Casimir bounds for spins 1 on a polyhedron of 18 triangles, 3 quadrilaterals and 1 hexagon

All 16 sites have spin s = 1. H = Σ J Sᵢ·Sⱼ over 36 bonds:
J = 2 on 7–9, 7–15, 8–13, 9–10, 10–12, 11–13, 12–16, 13–14, 15–16
J = 1 on the path 1–2–…–6, 1–6, 1–7, 3–16, 5–10, 7–8, 8–9, 8–15, 9–11, 10–11, 11–12, 12–14, 14–15, 14–16
J = −1 on 2–7, 2–16, 4–10, 4–16, 6–7, 6–10, 9–13, 12–13, 13–15
Bound E₀, the lowest of its 4.3×10⁷ energies, by splitting H into solvable pieces.

Bounds are rounded outwards (lower ones down, upper ones up). Gaps, the slack and its shares come from the printed numbers.

If H is a sum of pieces, E₀ is at least the sum of their lowest eigenvalues. S(A) sums the spins on the sites A, so S(A)² = Σ s(s+1) + 2Σ Sᵢ·Sⱼ. Two such spins of sizes a and b, coupled to c (written a ⊗ b → c), have S(A)·S(B) = [c(c+1) − a(a+1) − b(b+1)]/2. Images are under the 6 symmetries generated by (1 3)(4 6)(7 16)(8 14)(9 12) and (1 5)(2 4)(7 10)(8 11)(12 15).

Minimizing each bond, E₀ ≥ −18×1×(1 + 1) − 9×1×1 − 9×2×1×(1 + 1) = −81. That would need S₇·S(1,8,9,15) = −4×2 = −8, below its minimum −5.

A star is a site with some of its neighbours. A linear program shares the couplings among stars:
  S₇·S(1,8,9,15) ≥ −1×(4 + 1) = −5; likewise S₁₀·S(5,9,11,12) and S₁₆·S(3,12,14,15)
  S₉·S(7,8,10,11) ≥ −1×(4 + 1) = −5; likewise S₁₂·S(10,11,14,16) and S₁₅·S(7,8,14,16)
  2 S₁₃·S(8,11,14) ≥ −2×1×(3 + 1) = −8
  S₁·S(2,6) ≥ −1×(2 + 1) = −3; likewise S₃·S(2,4) and S₅·S(4,6)
  −S₂·S₇ ≥ −1×1 = −1; likewise S₂·S₁₆, S₄·S₁₀, S₄·S₁₆, S₆·S₇ and S₆·S₁₀
  −S₉·S₁₃ ≥ −1×1 = −1; likewise S₁₂·S₁₃ and S₁₃·S₁₅
Pairs in several pieces get their full J: 2×1 = 2 on 7–9 (and pairs equivalent by symmetry). So E₀ ≥ −3×5 − 3×5 − 8 − 3×3 − 6×1 − 3×1 = −56. No weights do better: ⟨Sᵢ·Sⱼ⟩ = −1.5 on 1–2, 7–9; −1 on 1–7, 7–8, 8–9; 1 on 2–7, 9–13; −4/3 on 8–13 (and images) obeys all such inequalities at this energy. But it makes S(7,8,9)² = 6 + 2×(−2×1 − 1.5) = −1, below its minimum 0.

Adding triangles:
  0.5 S₉·S(7,8,10,11) ≥ −0.5×1×(4 + 1) = −2.5; likewise S₁₂·S(10,11,14,16) and S₁₅·S(7,8,14,16)
  S₇·S(1,9,15) ≥ −1×(3 + 1) = −4; likewise S₁₀·S(5,9,12) and S₁₆·S(3,12,15)
  2 S₁₃·S(8,11,14) ≥ −2×1×(3 + 1) = −8
  S₁·S(2,6) ≥ −1×(2 + 1) = −3; likewise S₃·S(2,4) and S₅·S(4,6)
  0.25 S(7,8,9)² ≥ 0; likewise S(7,8,15)², S(9,10,11)², S(10,11,12)², S(12,14,16)² and S(14,15,16)²
  −S₂·S₇ ≥ −1×1 = −1; likewise S₂·S₁₆, S₄·S₁₀, S₄·S₁₆, S₆·S₇ and S₆·S₁₀
  −S₉·S₁₃ ≥ −1×1 = −1; likewise S₁₂·S₁₃ and S₁₃·S₁₅
Pairs in several pieces get their full J: 2×0.5 = 1 on 7–8, 8–9; 1 + 2×0.5 = 2 on 7–9 (and pairs equivalent by symmetry). Subtract the squares' s(s+1) terms, 4.5×2 = 9. So E₀ ≥ −3×2.5 − 3×4 − 8 − 3×3 − 6×1 − 3×1 − 9 = −54.5. Bicliques such as S(7,13)·S(8,9,15) gain nothing.

S(A)², S(B)² and S(A)·S(B) commute, so mixed pieces are solvable too, bonded or not:
  −(1/24) S(7,8)·S(2,6,10,11) + (1/24) S(7,8)² is least at 2 ⊗ 4 → 6: −(1/24)×8 + (1/24)×6 = −1/12 [6 images]
  S₁·S(2,6,7) ≥ −1×(3 + 1) = −4; likewise S₃·S(2,4,16) and S₅·S(4,6,10)
  −(1/4) S₇·S(2,14,16) + (1/24) S(2,14,16)² is least at 1 ⊗ 3 → 4: −(1/4)×3 + (1/24)×12 = −1/4 [6 images]
  S₉·S(7,8,10) + (1/6) S(7,8,10)² is least at 1 ⊗ 3 → 2: (−4) + (1/6)×12 = −2 [6 images]
  2 S₁₃·S(8,11,14) + (1/24) S(8,11,14)² is least at 1 ⊗ 3 → 2: 2×(−4) + (1/24)×12 = −15/2
  −(3/4) S₂·S₇ ≥ −(3/4)×1×1 = −3/4; likewise S₂·S₁₆, S₄·S₁₀, S₄·S₁₆, S₆·S₇ and S₆·S₁₀
  −(1/12) S₇·S₁₀ ≥ −(1/12)×1×1 = −1/12; likewise S₇·S₁₆ and S₁₀·S₁₆
  −S₉·S₁₃ ≥ −1×1 = −1; likewise S₁₂·S₁₃ and S₁₃·S₁₅
Pairs in several pieces get their full J: 1/12 − 2×1/24 − 1/4 − 3/4 = −1 on 2–7; 1/12 − 2×1/24 = 0 on 2–8, 8–11; 2×1/3 + 4×1/12 = 1 on 7–8; 2×1 = 2 on 7–9; 2×1/3 − 2×1/24 − 1/12 − 2×1/4 = 0 on 7–10; 1/3 − 2×1/24 − 1/4 = 0 on 7–11 (and pairs equivalent by symmetry). Subtract the squares' s(s+1) terms, (35/8)×2 = 35/4. So E₀ ≥ −6×1/12 − 3×4 − 6×1/4 − 6×2 − 15/2 − 6×3/4 − 3×1/12 − 3×1 − 35/4 = −50.

Any state's mean energy bounds E₀ from above. A collinear state with 2, 4, 6, 7, 8, 10, 11, 14, 16 down frustrates 7–8, 10–11, 14–16 and gives −9×2 − 24×1 + 3×1 = −39. In a coupled state Sᵢ acts as gᵢS(A) (projection theorem), with g = 1 at first. Joining A to B adds the energy K times the product S(A)·S(B), where K = Σ J gᵢgⱼ over the bonds between them:
  Align S(1,3,5) to 3: g = 1/3.
  Align S(2,7,16) to 3: g = 1/3, inner bonds −2×1×1 = −2.
  Align S(4,6) to 2: g = 1/2.
  Align S(8,11,14) to 3: g = 1/3.
  Align S(9,12) to 2: g = 1/2.
  S(8,11,14) with S₁₃, 3 ⊗ 1 → 2: product (6 − 12 − 2)/2 = −4, K = 3×2×(1/3) = 2, energy −8; g scales by (12 − 4)/6 = 4/3 and −1/3.
  S(2,7,16) with S(8,11,13,14), 3 ⊗ 2 → 5: product (30 − 12 − 6)/2 = 6, K = 2×1×(1/3)×(4/9) = 8/27, energy 16/9; g scales by (12 + 6)/30 = 3/5 and 2/5.
  S(2,7,8,11,13,14,16) with S₁₅, 5 ⊗ 1 → 4: product (20 − 30 − 2)/2 = −6, K = 2×2×(1/5) + 2×1×(8/45) − 1×(−2/15) = 58/45, energy −116/15; g scales by (30 − 6)/20 = 6/5 and −1/5.
  S(2,7,8,11,13,14,15,16) with S₁₀, 4 ⊗ 1 → 5: product (30 − 20 − 2)/2 = 4, K = 1×(16/75) = 16/75, energy 64/75; g scales by (20 + 4)/30 = 4/5 and 1/5.
  S(2,7,8,10,11,13,14,15,16) with S(9,12), 5 ⊗ 2 → 3: product (12 − 30 − 6)/2 = −12, K = 2×2×(24/125)×(1/2) + 4×1×(64/375)×(1/2) + 2×2×(1/5)×(1/2) − 2×1×(−16/125)×(1/2) = 94/75, energy −15.04; g scales by (30 − 12)/12 = 3/2 and −1/2.
  S(2,7…16) with S(4,6), 3 ⊗ 2 → 5: product (30 − 12 − 6)/2 = 6, K = −2×1×(36/125)×(1/2) − 2×1×(3/10)×(1/2) = −0.588, energy −3.528; g scales by (12 + 6)/30 = 3/5 and 2/5.
  S(1,3,5) with S(2,4,6…16), 3 ⊗ 5 → 2: product (6 − 12 − 30)/2 = −18, K = 4×1×(108/625)×(1/3) + 4×1×(1/5)×(1/3) + 1×(9/50)×(1/3) = 2089/3750, energy −10.0272.
So E₀ ≤ −2 − 8 + 16/9 − 116/15 + 64/75 − 15.04 − 3.528 − 10.0272 < −43.697, with S = 2.

method | certified E₀ | relative gap to −46.176
36 bonds | ≥ −81.000 | 75%
+ 384 stars | ≥ −56.000 | 21%
+ 18 triangles | ≥ −54.500 | 18%
+ 30 bicliques | ≥ −54.500 | 18%
34 pieces as above | ≥ −50.000 | 8.3%
SDP, ⟨O†O⟩ ≥ 0 for O linear in the spins (30 moments, <0.1 s) | ≥ −78.001 | 69%
SDP, O quadratic (1370 moments, 4 s) | ≥ −46.430 | 0.55%
collinear | ≤ −39.000 | 16%
coupled | ≤ −43.697 | 5.4%
matrix-product state (80 multiplets kept, S = 2, 3 s) | ≤ −46.176 | 0

Uncertified ⟨Sᵢ·Sⱼ⟩, averaged over images, in the matrix-product state (coupled state in brackets): −1.289 (−1.146) on 1–2, −1.212 (−1.051) on 1–7, 0.924 (0.921) on 2–7, 0.905 (0.877) on 7–8, −1.222 (−1.184) on 7–9, −1.135 (−1.038) on 8–9, −1.303 (−1.333) on 8–13, 0.895 (0.779) on 9–13. The last split's slack, −46.176 + 50 = 3.824, divides among its pieces by how far their means in that state (from unrounded correlations) exceed their minima:
piece | mean | minimum | share with images
S₉·S(7,8,10) + (1/6) S(7,8,10)² | −1.68 | −2 | 50%
S₁·S(2,6,7) | −3.79 | −4 | 16%
−0.75 S₂·S₇ | −0.693 | −0.75 | 9%
−S₉·S₁₃ | −0.895 | −1 | 8%
−0.25 S₇·S(2,14,16) + (1/24) S(2,14,16)² | −0.208 | −0.25 | 7%
2 S₁₃·S(8,11,14) + (1/24) S(8,11,14)² | −7.32 | −7.5 | 5%
−(1/24) S(7,8)·S(2,6,10,11) + (1/24) S(7,8)² | −0.056 | −1/12 | 4%
−(1/12) S₇·S₁₀ | −0.076 | −1/12 | 1%